The electron repulsion of OCl from density matrices under an energy cap

OCl has a bond of 1.58 Å, with z pointing from O to Cl. Ĥ is the Coulomb Hamiltonian of 9 electrons (16 more are frozen) in 8 orbitals: 2π⁴ 7σ² 3π³ of Hartree–Fock (ROHF) in cc-pVTZ, and the 3 virtual combinations with the largest summed exchange integrals with them. Its rounded integrals define a finite-basis problem, not the continuum one. Energies are in mEh, with totals counted from E(ROHF) = −534.296 Eh. The spin-averaged Fock levels are 2π −653/−557, 7σ −645 (57% on O), 3π −448/−256, 8σ 1346 and 1δ 4435/4441. Percentages are uncertified weights of orbitals on atoms and, below, of vectors in excitations i → a of the ROHF determinant (only the largest are listed).

ψ is the lowest of 588 ²B₂ states (in C₂v), and A is the electron repulsion, Σ1/r_ij over pairs of the 9 active electrons (in Eh). Operators are projected on these states. Enclose ⟨A⟩ in ψ by semidefinite programs over the 319 elements of the spin-averaged one- and two-electron density matrices, given the electron number N, the spin S and an upper bound U on the energy. Only the mean of S² is imposed, which is weaker than working in the state of largest S_z. Bounds are rounded outwards. Widths are taken from the printed bounds; other table entries, intermediate steps and diagnostics use unrounded values.

On the ²B₂ states, verified factorizations give A₋ = 15.1 ≤ A ≤ A₊ = 31. Every state has ⟨O†O⟩ ≥ 0 for O ~ aa (D), a†a† (Q) and a†a (G), and ⟨O†O + OO†⟩ ≥ 0 for aaa (T1) and a†aa (T2). For O ~ a†a that keep its spin and spatial symmetry, the eigenstate ψ also obeys 5 Brillouin equations ⟨[Ĥ, O]⟩ = 0 (B) and, being the lowest, stability, ⟨[O†, [Ĥ, O]]⟩ ≥ 0 (St). So ⟨A⟩ lies between the extremes of A over all density matrices that pass these tests and have ⟨Ĥ⟩ ≤ U; no gap is needed. With U = −23.31, from full CI, verified dual solutions give these intervals, whose widths are in units of 0.0115, the distance from ROHF's 15.4930 to the uncertified true 15.4815:
conditions | largest block | seconds | energy ≥ | ⟨A⟩ | width
D and occupations ≤ 2 | 13 | 0.45 | −4199 | [10.9, 16.4] | 480
DQ | 13 | 0.57 | −122 | [15.15, 15.94] | 69
DQG | 18 | 1.3 | −28.8 | [15.39, 15.58] | 17
DQG + B | 18 | 1.1 | −28.8 | [15.444, 15.520] | 6.6
DQG + T1 + T2 | 132 | 31 | −24.7 | [15.438, 15.529] | 7.9
DQG + T1 + T2 + B | 132 | 28 | −24.7 | [15.465, 15.500] | 3.0

B removes 60% of the DQG width. It cannot raise the energy bound, since the relaxed set is closed under orbital rotations. T1 and T2 take the distance from that bound to U from 5.49 to 1.39, for which a square-root law predicts a width of 0.19×√(1.39/5.49) ≈ 0.096; it is 0.091. Keeping occupations between 0 and 2, DQG + B gives [15.34, 15.57] without D, [15.38, 15.75] without Q and [15.23, 15.75] without G.

On states of this N and S, with the squares O†O sorted by O's spin, the DQG certificates read, with rounded multipliers, A − 15.39 ⪰ 0.00644(U − Ĥ) + squares, whose mean in ψ includes 48% from singlet G, 23% from triplet G and 15% from singlet Q; and 15.58 − A ⪰ 0.0100(U − Ĥ) + squares, whose mean in ψ includes 52% from singlet G, 23% from triplet G and 14% from singlet Q. DQG's extreme one-electron density matrices (uncertified) differ most in:
element | at the minimum | in ψ | at the maximum
2π–3π | −0.054 | 0.043 | 0.132
3π (one orbital) | 1.084 | 1.004 | 1.193
7σ–8σ | −0.030 | 0.001 | 0.014
2π (one orbital) | 1.995 | 1.996 | 1.975
The minimum has |⟨[Ĥ, O]⟩| = 170 for the rotation of 7σ into 8σ, and a violated doublet T2 condition, led by a†(3π) a(7σ) a(8σ). The maximum has |⟨[Ĥ, O]⟩| = 130 for the rotation of 7σ into 8σ, and a violated doublet T2 condition, led by a†(3π) a(3π) a(8σ).

Looser caps give these intervals, beside the extremes over genuine states under the same cap:
cap U | all ²B₂ states (uncertified) | DQG | DQG + B | DQG + B + St
none | – | [15.1, 31.1] | [15.3, 30.9] | [15.3, 24.7]
0 (ROHF) | [15.34, 15.71] | [15.31, 15.74] | [15.40, 15.60] | [15.41, 15.60]
−23.1 (CISD) | [15.464, 15.500] | [15.39, 15.58] | [15.444, 15.521] | [15.444, 15.521]
−23.31 (full CI) | [15.4783, 15.4847] | [15.39, 15.58] | [15.444, 15.520] | [15.444, 15.520]

Under the ROHF cap, DQG + B gives a narrower interval than perfect knowledge of which density matrices belong to states would. With no cap, B and St leave 59% of DQG's interval, and B alone 98%. Every interval contains the ROHF value, 15.49305, so the direction of the correlation shift is not decided.